Ground state of 26 particles with the Yukawa repulsion exp(−r)/r in a 2D Mexican-hat trap

26 identical classical particles move in 2 dimensions, each with the energy U = ρ⁴/4 − ρ²/2 at distance ρ from the centre. Each of the 325 pairs adds v = exp(−r)/r, with r the straight-line distance. Enclose the lowest energy E₀ over all configurations.

Bounds are rounded outwards (lower ones down, upper ones up). Gaps come from the printed bounds.

The tangent in r² at r = 2.09 gives v ≥ 0.15061 − 0.020933r² (rounded outwards). As Σ_pairs r² ≤ 26 Σρ², each particle is left with U − 0.544258ρ² ≥ −1.0905, and E₀ ≥ 20.5. A regular 26-gon at ρ = 1.68 has the distances 0.405, 0.804, 1.191, 1.561, 1.909, 2.228, 2.515, 2.765, 2.975, 3.142, 3.262, 3.336, 3.36. Unrounded, they give v = 1.647, 0.5565, 0.2550, 0.1344, 0.07768, 0.04835, 0.03215, 0.02277, 0.01716, 0.01375, 0.01174, 0.01067, 0.01034, with U = 0.58029, so E₀ ≤ 88.8.

The best of 600 numerical descents (one mirror line), with its particles grouped by ρ, and with distances and energies from the unrounded positions:
particles | ρ | azimuths φ (°) | nearest r | ΣU | Σv within
2 | 0.38 to 0.39 | 61 241 | 0.777 | −0.1395 | 0.5920
9 | 1.06 to 1.2 | 21 61 101 141 181 221 261 301 341 | 0.68 to 0.74 | −2.0674 | 8.0061
15 | 1.78 to 1.84 | 0 24 48 74 98 122 145 168 192 216 241 266 289 313 336 | 0.68 to 0.78 | 15.2553 | 13.5348
Pairs between rows add 5.6822 (1 with 2), 2.9301 (1 with 3), 22.0525 (2 with 3). The total, verified and rounded up, gives E₀ ≤ 65.847.

Let K(x, x′) = Σ_m K_m(ρ, ρ′) cos m(φ − φ′). If each K_m is a positive semidefinite form in a few functions of ρ, then Σ_ij K, with i = j included, is a sum of squares. Subtracting it and sharing the one-body terms among the pairs gives E₀ ≥ 325 min [v − 2K(x, x′) + W(x) + W(x′)] with W = [U − K(x, x)]/25. With functions adapted to the trial configuration above, a semidefinite program picks K at sampled positions, and the minimum is then bounded rigorously on small cells, and far out by the growth of U. Its dual, the relaxed optimum, is a pair distribution that no configuration need have. The table gives its (uncertified) particle count and mean ρ in zones cut midway between the rows above. Gaps are relative to 26a|v′(a)| = 30.5, with a = 0.716 the median nearest distance.
functions for m = 0, 1, … | relaxed optimum | lower bound | gap | seconds
4 2 2 1 1 | 2.54 at 0.57, 1.82 at 1.27, 21.64 at 1.62 | 50.6 | 50% | 6.5
5 3 2 2 2 1 1 1 | 3.64 at 0.57, 2.38 at 1.26, 19.98 at 1.65 | 58.75 | 23% | 6.7
6 5 4 4 3 3 2 2 1 1 1 1 | 1.21 at 0.25, 7.57 at 1.01, 17.22 at 1.75 | 64.62 | 4.0% | 8.3
8 7 6 6 5 5 4 4 3 3 3 2 2 2 1 1 1 | 2.01 at 0.41, 8.52 at 1.11, 15.47 at 1.79 | 65.683 | 0.54% | 19
11 9 9 8 8 7 7 6 6 5 5 5 4 4 3 3 3 2 2 2 1 1 1 | 1.99 at 0.39, 8.62 at 1.11, 15.39 at 1.79 | 65.732 | 0.38% | 44

A harmonic costs nothing on a thin ring where its own sum vanishes. On the trial's largest row, the unrounded angles give Σ_ij cos m(φ − φ′) = 0.0009, 0.06, 0.0009, 0.01, 0.001, 0.07, 0.02, 0.01, 0.15, 0.003, 0.05, 0.02, 2.33, 0.11 for m = 1 to 14. Of the best kernel's gap of 0.115 (with shares from unrounded values), 15% is the trial's Σ_ij K, led by m = 0 (7%). Passing from sampled positions to whole cells loses 64%, and the rest is pairs above the minimum.

The number n of particles with ρ < 1.5 is 11 in the trial and 10.61 in the best kernel's relaxed optimum. Once n is fixed, pairs with two, one or no particles there can have separate minima. For n = 11 a new kernel gives 55 × 0.204777 + 165 × 0.202489 + 105 × 0.200831 ≥ 65.760. One more kernel is made for n = 0 to 10 together and one for n = 12 to 26 together (129 s in all), and each n takes the best bound from any kernel, the earlier ones included:
n | E, at least
0 to 8 | 65.932
9 | 65.855
10 | 65.778
11 | 65.760
12 | 65.837
13 | 65.931
14 to 26 | 66.026
Bounds above 65.847 rule out all but n = 10 to 12 for a ground state. In all, 65.760 ≤ E₀ ≤ 65.847, a gap of 0.29% against the tangent's 149%.